Laser alignment of dichloro(methyl)silane at 20 GW/cm²

Treat dichloro(methyl)silane (SMILES C[SiH](Cl)Cl) as a rigid rotor with polarizabilities 10.85, 10.17 and 8.63 Å³ along its principal axes of inertia a, b and c (B3LYP/def2-SVPD), in a linearly polarized, nonresonant laser. With no angular momentum about the polarization, a state is a function of the polarization's direction n = (x, y, z) in that frame. In GHz, with L = −i n×∇ on the unit sphere, rounded rotational constants, a coupling of 0.3163 per Å³·GW/cm² and an isotropic shift dropped,

H = 4.25 L_x² + 2.34 L_y² + 1.65 L_z² − 14x² − 9.7y².

Ignoring nuclear spin, bound the ground level E, the distance δ to the lowest level that is odd under n → −n, and the alignment ⟨x²⟩. All claims are about this model, not about experiment.

Bounds, including derived ones, are rounded outwards (lower ones down, upper ones up). Percentages come from the printed numbers.

Write X = x², Y = y² and Z = z², so that X + Y + Z = 1. Since ‖(iL_x − w·yz)ψ‖² ≥ 0, L_x² ≥ w(Z − Y) − w²YZ for any real w, and cyclically for the other axes. The choices w = (−0.595, 1.63, −1.035) give

4.25 L_x² ≥ −2.52875(Z − Y) − 1.50460625YZ,
2.34 L_y² ≥ 3.8142(X − Z) − 6.217146ZX,
1.65 L_z² ≥ −1.70775(Y − X) − 1.76752125XY,

so H ≥ U ≈ −8.4781X − 8.879Y − 6.343Z − 1.5046YZ − 6.2171ZX − 1.7675XY. A quadratic on a triangle is lowest at a corner, or at a stationary point of an edge or of the inside. The corners give −8.4781, −8.8790 and −6.3430, and the stationary points −9.1481 at (0.672, 0, 0.328), −9.1431 at (0.387, 0.613, 0) and −9.1535 at (0.547, 0.26, 0.193). Hence E ≥ −9.154, where the potential alone gives −14.

The table shows what each square is worth, with the other w's optimized again. If the w's add to zero, U is the local energy of the exponential of a quadratic form, as in Barta's method. Slack is the distance to the best upper bound below, −8.728156028, relative to the zero-point energy 5.27.

choice | bound | slack
all three free | −9.154 | 8.1%
sum zero: (−0.595, 1.63, −1.035) | −9.154 | 8.1%
without 4.25 L_x² | −9.81 | 21%
without 2.34 L_y² | −10.64 | 36%
without 1.65 L_z² | −9.86 | 21%

Here the third free parameter gains almost nothing over Barta's form.

From above, a constant has energy −23.7/3, so E ≤ −7.900, too high by 16% of the zero-point energy. To converge, keep the spherical harmonics of one parity up to degree J (Ritz's upper bound), and among the rest replace the potential by −14. That lowers H and leaves only degree J + 2 coupled, while higher degrees lie above 1.65(J + 4)(J + 5) − 14.

J (even, odd) | E | odd level | δ | time
0, 1 | [−9.3, −7.9] | [−6.76, −6.34] | [1.1, 3.0] | 10 ms
2, 3 | [−8.730, −8.717] | [−6.6668, −6.6649] | [2.050, 2.066] | 10 ms
4, 5 | [−8.728158, −8.728134] | [−6.6665957, −6.6665937] | [2.06153, 2.06157] | 10 ms
6, 7 | [−8.728156043, −8.728156028] | [−6.6665955472, −6.6665955458] | [2.06156, 2.06157] | 20 ms

This passes the three squares at J = 2. Without the laser δ would be 3.99, so it is now 0.52 of that. E is concave in the coefficient 14 of −x², with slope −⟨x²⟩. It is at least −8.68095 at 13.9 and −8.77556 at 14.1, and at most −8.72815 midway. So (−8.68095 + 8.72815)/0.1 ≤ ⟨x²⟩ ≤ (−8.72815 + 8.77556)/0.1, and the a axis of dichloro(methyl)silane has 0.4720 ≤ ⟨x²⟩ ≤ 0.4741. The last Ritz state has means (0.473, 0.297, 0.23) for (X, Y, Z), uncertified.

Gaps and ratios use the printed bounds unless stated. Intermediate decimals and uncertified values are each rounded from full precision.